Lowest level of a quantum-well structure with 250 meV barriers

In this cross-section the outer rectangles reach to infinity. The inner columns are 6, 8 and 3 nm wide, and the inner rows, from the top, 6, 4 and 8 nm high.

  1    2    3    4    5
  6   [7]  [8]   9   10
 11   12  [13] [14]  15
 16  [17] [18] [19]  20
 21   22  [23]  24   25

Brackets mark the well material, with V = 0 and effective mass m = 0.045. Elsewhere V = 250 meV and m = 0.08. Bound the lowest level E of −∇·c∇ + V in the plane, where c = (38.1/m) meV·nm², and its binding energy below the continuum of the quantum wells. Then bound the probabilities of some well-occupied rectangles.

Bounds, including those on the binding energy and probabilities, are rounded outwards (lower ones down, upper ones up). Gaps, binding energies and the probabilities' ranges come from the printed bounds.

In meV and nm, c = 846.7 in the well and 476.3 outside. Motion along any one column or row costs at least that line's one-dimensional lowest level ε.

line | well widths | ε ≥
column 1, 6, 11, 16, 21 | no well | 250
column 2, 7, 12, 17, 22 | 6 nm and 8 nm | 50.3
column 3, 8, 13, 18, 23 | unbounded | 0
column 4, 9, 14, 19, 24 | 12 nm | 29.3
column 5, 10, 15, 20, 25 | no well | 250
row 1, 2, 3, 4, 5 | no well | 250
row 6, 7, 8, 9, 10 | 14 nm | 23.4
row 11, 12, 13, 14, 15 | 11 nm | 33.2
row 16, 17, 18, 19, 20 | 17 nm | 17.4
row 21, 22, 23, 24, 25 | 8 nm | 50.6

The outermost lines put the continuum's edge between 50.6960 and 50.6961. With ε as the potential along the other axis, and the smaller c throughout, the adiabatic bound is E ≥ 22.1 by columns and 30.7 by rows. Hard walls around an 11×12 nm rectangle give E ≤ 846.7×265π²/17424 ≤ 127.1, too high to show binding.

Hersch's method gives each shared border its own number p, and adds p∫ψ² over that border to the energy on one side and −p∫ψ² on the other, which changes nothing in total. Each rectangle then separates into intervals with these Robin coefficients at their ends (c∂ψ/∂n + pψ = 0), and E is at least the lowest rectangle's level. The table gives each interval's two coefficients and its ground state, with rounded constants and coordinates measured within the rectangle, and adds up the exact levels, each rounded down.

rectangle | x ends: ground state | y ends: ground state | level ≥
1 | (open, −238): exp(0.500x) | (−210, open): exp(−0.441y) | 250 − 119.0 − 92.6 = 38.4
2 | (238, −42): sin(0.115x + 0.23) | (−322, open): exp(−0.676y) | 250 + 6.3 − 217.8 = 38.5
3 | (42, 268): sin(0.204(8−x) + 0.35) | (−332, open): exp(−0.697y) | 250 + 19.8 − 231.5 = 38.3
4 | (−268, 258): cosh(0.563(3−x) + 2.0) | (−170, open): exp(−0.357y) | 250 − 151.3 − 60.7 = 38.0
5 | (−258, open): exp(−0.542x) | (−184, open): exp(−0.386y) | 250 − 139.8 − 71.1 = 39.1
6 | (open, −350): exp(0.735x) | (178, 210): cos(0.307y − 0.88) | 250 − 257.3 + 45.0 = 37.7
7 | (350, −146): sinh(0.146x + 0.37) | (138, 322): cos(0.257y − 0.57) | −18.1 + 55.9 = 37.8
8 | (146, 242): cos(0.206x − 0.70) | (−94, 332): sin(0.0460(6−y) + 0.12) | 35.7 + 1.7 = 37.4
9 | (−242, 230): cosh(0.509(3−x) + 1.8) | (−204, 170): cosh(0.429(6−y) + 1.2) | 250 − 123.6 − 87.6 = 38.8
10 | (−230, open): exp(−0.483x) | (−218, 184): cosh(0.458(6−y) + 1.2) | 250 − 111.1 − 100.0 = 38.9
11 | (open, −150): exp(0.315x) | (−258, −178): cosh(0.588(4−y) − 0.75) | 250 − 47.3 − 164.6 = 38.1
12 | (150, −204): cosh(0.429x + 0.94) | (−214, −138): cosh(0.509(4−y) − 0.65) | 250 − 87.7 − 123.4 = 38.9
13 | (204, 130): cos(0.195x − 0.89) | (−48, 94): cos(0.0824y + 0.60) | 32.1 + 5.7 = 37.8
14 | (−130, 332): sin(0.125(3−x) + 0.31) | (−38, 204): cos(0.173y + 0.25) | 13.1 + 25.4 = 38.5
15 | (−332, open): exp(−0.697x) | (−32, 218): sin(0.208(4−y) + 0.43) | 250 − 231.5 + 20.5 = 39.0
16 | (open, −344): exp(0.722x) | (292, 258): sin(0.280y + 0.43) | 250 − 248.5 + 37.2 = 38.7
17 | (344, −100): sin(0.00525x + 0.013) | (188, 214): cos(0.211y − 0.81) | 0.02 + 37.6 = 37.62
18 | (100, 116): cos(0.165x − 0.62) | (86, 48): cos(0.132y − 0.65) | 22.9 + 14.8 = 37.7
19 | (−116, 328): sin(0.156(3−x) + 0.38) | (132, 38): cos(0.142y − 0.83) | 20.5 + 17.1 = 37.6
20 | (−328, open): exp(−0.689x) | (184, 32): sin(0.184y + 0.45) | 250 − 225.9 + 16.1 = 40.2
21 | (open, −124): exp(0.260x) | (open, −292): exp(0.613y) | 250 − 32.3 − 179.1 = 38.6
22 | (124, −256): cosh(0.538x + 0.53) | (open, −188): exp(0.395y) | 250 − 138.0 − 74.3 = 37.7
23 | (256, 288): cos(0.235x − 0.91) | (open, −86): exp(0.102y) | 46.6 − 8.8 = 37.8
24 | (−288, 258): cosh(0.607(3−x) + 1.4) | (open, −132): exp(0.277y) | 250 − 175.2 − 36.6 = 38.2
25 | (−258, open): exp(−0.542x) | (open, −184): exp(0.386y) | 250 − 139.8 − 71.1 = 39.1

Hence E ≥ 37.4, set by rectangle 8. Subdividing tightens this. Each row below uses the optimal p on its grid for the lower bound, and Rayleigh–Ritz with piecewise biquadratic functions for the upper one. Those end in exponential tails.

parts per inner side | per open side | numbers p | lower | upper | gap/binding | time
1 | 1 | 40 | 37.83 | 40.52 | 23% | 10 ms
2 | 2 | 180 | 38.64 | 39.21 | 4.9% | 30 ms
4 | 4 | 760 | 38.93 | 39.09 | 1.4% | 90 ms
8 | 8 | 3120 | 39.035 | 39.074 | 0.34% | 0.4 s
16 | 17 | 13284 | 39.0622 | 39.0723 | 0.087% | 2.5 s

It binds by 11.6237 to 11.6339 meV (the table divides by the first), where the adiabatic bound allows 20.0 and the certificate 13.3.

Add a potential ±v where the ground state has probability P. As a trial state it gives E(±v) ≤ E ± vP, so with E ≤ 39.0723, Hersch's lower bounds on E(+v) and E(−v) confine P.

place | v | E(+v) ≥ | E(−v) ≥ | proved range of P | best trial state
18 | 2 | 39.8316 | 38.2225 | 37.9% to 42.5% | 40.3%
23 | 2 | 39.3276 | 38.7138 | 12.7% to 18.0% | 15.3%
13 | 5 | 39.7126 | 38.3062 | 12.8% to 15.4% | 14.0%
17 | 5 | 39.4848 | 38.5445 | 8.2% to 10.6% | 9.4%
the barrier | 5 | 39.2665 | 38.7986 | 3.8% to 5.5% | 4.7%